A one-dimensional cluster A₄B₂ with contact forces

The real line holds four bosons A of mass 1 and two bosons B of mass 1. H = Σpᵢ²/2mᵢ + Σgᵢⱼδ(xᵢ − xⱼ) over 15 pairs (ħ = 1), where g(AA) = −2, g(AB) = −3 and g(BB) = −2. Is A₄B₂ stable, and where is the bottom E of its spectrum?

Decimal bounds, including those on the margin of stability, are rounded outwards (lower ones down, upper ones up). Percentages come from the printed bounds.

A pair of reduced mass μ has the cusp exp(−κ|x|), with κ = −μg: κ(AA) = 2 × 1/2 = 1, κ(AB) = 3 × 1/2 = 3/2 and κ(BB) = 2 × 1/2 = 1. So A₂ is bound at −½ × 1 × 2 = −1, AB is bound at −½ × 3/2 × 3 = −9/4 and B₂ is bound at −½ × 1 × 2 = −1.

Hall–Post: the internal kinetic energy is the sum of the pairs' relative ones with weights (mᵢ + mⱼ)/6, and each weight divides that pair's energy. That gives E ≥ −6 × 1/(1/3) − 8 × (9/4)/(1/3) − 1/(1/3) = −75.

Barta: E is at least the least Hψ/ψ of any positive ψ. The product ψ of the 15 cusps cancels every δ, and decays in each gap at the rate a = Σκ of the pairs spanning it. With vᵢ = −∂ᵢ ln ψ/mᵢ, the nine orderings up to reflection have
ordering | a | v | Hψ/ψ = −Σ½mv² | probability, rounded to sum to 1
AAAABB | 6, 10, 12, 12, 7 | −6, −4, −2, 0, 5, 7 | −65 | 0.1017
AAABAB | 6, 10, 12, 10, 7 | −6, −4, −2, 2, 3, 7 | −59 | 0.1220
AAABBA | 6, 10, 12, 10, 6 | −6, −4, −2, 2, 4, 6 | −56 | 0.1424
AABAAB | 6, 10, 11, 10, 7 | −6, −4, −1, 1, 3, 7 | −56 | 0.1331
AABABA | 6, 10, 11, 10, 6 | −6, −4, −1, 1, 4, 6 | −53 | 0.1553
AABBAA | 6, 10, 11, 10, 6 | −6, −4, −1, 1, 4, 6 | −53 | 0.0777
ABAAAB | 6, 10, 11, 10, 7 | −6, −4, −1, 1, 3, 7 | −56 | 0.1331
ABAABA | 6, 10, 11, 10, 6 | −6, −4, −1, 1, 4, 6 | −53 | 0.0777
BAAAAB | 7, 10, 11, 10, 7 | −7, −3, −1, 1, 3, 7 | −59 | 0.0570
The least value, in AAAABB, proves E ≥ −65. The probabilities go as 1/Πa, halved for AABBAA, ABAABA and BAAAAB with no separate mirror image, and averaging with their unrounded values gives E ≤ −71329/1262 ≤ −56.5206.

The v need not be a gradient. Squaring ∂ᵢ + mᵢvᵢ proves E ≥ −max Σ½mv² whenever the separation speeds of two neighbours, before and after their exchange, add up to at least −2g: 4 for AA, 6 for AB and 4 for BB. The optimum rounds to this, with v reversed and negated in mirror images.
ordering | v | Σ½mv²
AAAABB | −5.76, −3.76, −1.76, 0.24, 4.51, 6.51 | 56.5953
AAABAB | −5.91, −3.91, −1.91, 1.62, 3.35, 6.77 | 56.77205
AAABBA | −5.97, −3.97, −1.97, 1.78, 3.78, 6.36 | 56.59455
AABAAB | −6.05, −4.05, −1.22, 1.25, 3.25, 6.82 | 56.5654
AABABA | −6.14, −4.14, −1.14, 1.11, 3.93, 6.36 | 56.6327
AABBAA | −6.18, −4.18, −1, 1, 4.18, 6.18 | 56.6648
ABAAAB | −6.2, −4.03, −0.86, 1.14, 3.14, 6.84 | 56.68265
ABAABA | −6.3, −4, −1, 1, 4, 6.3 | 56.69
BAAAAB | −6.83, −3, −1, 1, 3, 6.83 | 56.6489
In AABABA, for instance, AA has 2 × 2 = 4, AB has 3 + 3 = 6 with ABAABA, BA has 2.25 + 3.75 = 6 with AAABBA, AB has 2.82 + 3.18 = 6 with AABBAA and BA has 2.43 + 3.57 = 6 with AABAAB. Hence E ≥ −56.77205.

For an upper bound, let the rate in a gap depend freely on the two groups that it separates: a = 6.1 for A–A₃B₂, 6.8 for B–A₄B, 10.1 for A₂–A₂B₂, 10.1 for AB–A₃B, 11.5 for B₂–A₄, 11.9 for A₃–AB₂ and 11.1 for A₂B–A₂B.
ordering | probability | v | Σ½mv² | contacts Σga
AAAABB | 0.1097 | −6.1, −4, −1.8, 0.4, 4.7, 6.8 | 62.47 | −12.2 − 20.2 − 23.8 − 34.5 − 13.6 = −104.3
AAABAB | 0.1249 | −6.1, −4, −1.8, 1.8, 3.3, 6.8 | 58.41 | −12.2 − 20.2 − 35.7 − 30.3 − 20.4 = −118.8
AAABBA | 0.1392 | −6.1, −4, −1.8, 1.8, 4, 6.1 | 56.45 | −12.2 − 20.2 − 35.7 − 20.2 − 18.3 = −106.6
AABAAB | 0.1339 | −6.1, −4, −1, 1, 3.3, 6.8 | 56.17 | −12.2 − 30.3 − 33.3 − 20.2 − 20.4 = −116.4
AABABA | 0.1492 | −6.1, −4, −1, 1, 4, 6.1 | 54.21 | −12.2 − 30.3 − 33.3 − 30.3 − 18.3 = −124.4
AABBAA | 0.0746 | −6.1, −4, −1, 1, 4, 6.1 | 54.21 | −12.2 − 30.3 − 22.2 − 30.3 − 12.2 = −107.2
ABAAAB | 0.1339 | −6.1, −4, −1, 1, 3.3, 6.8 | 56.17 | −18.3 − 30.3 − 22.2 − 20.2 − 20.4 = −111.4
ABAABA | 0.0746 | −6.1, −4, −1, 1, 4, 6.1 | 54.21 | −18.3 − 30.3 − 22.2 − 30.3 − 18.3 = −119.4
BAAAAB | 0.0600 | −6.8, −3.3, −1, 1, 3.3, 6.8 | 58.13 | −20.4 − 20.2 − 22.2 − 20.2 − 20.4 = −103.4
The unrounded entries give E ≤ −56.5775, and sums of 3, 8 and 24 such functions, which lack in–out correlation between identical particles, give −56.5885, −56.5941 and −56.5995 (0.66 s).

Against E ≤ −56.5995, relative gaps are 33% for Hall–Post, 15% for Barta and 0.082% for the unrounded v, whose bound is −56.6461 (10 ms). Uncertified, the optimum's multipliers (and the trial state) give probability 0.144 (0.148) to AABABA, 0.138 (0.140) to AAABBA and 0.134 (0.133) to AABAAB, the trial state's three likeliest orderings, while ⟨δ⟩ is 2.79 (2.81) for AA, 3.08 (3.06) for AB and 2.98 (2.99) for BB.

The same bound on the fragments gives thresholds of at least −34.0720 for A + A₃B₂, at least −29.2218 for B + A₄B, at least −18.9185 for A₂ + A₂B₂, at least −18.1153 for AB + A₃B, at least −14.4148 for A₂B + A₂B, at least −11.2074 for A₃ + AB₂ and −11 for B₂ + A₄. So A₄B₂ is stable, by at least 22.5275, or about 40% of |E|.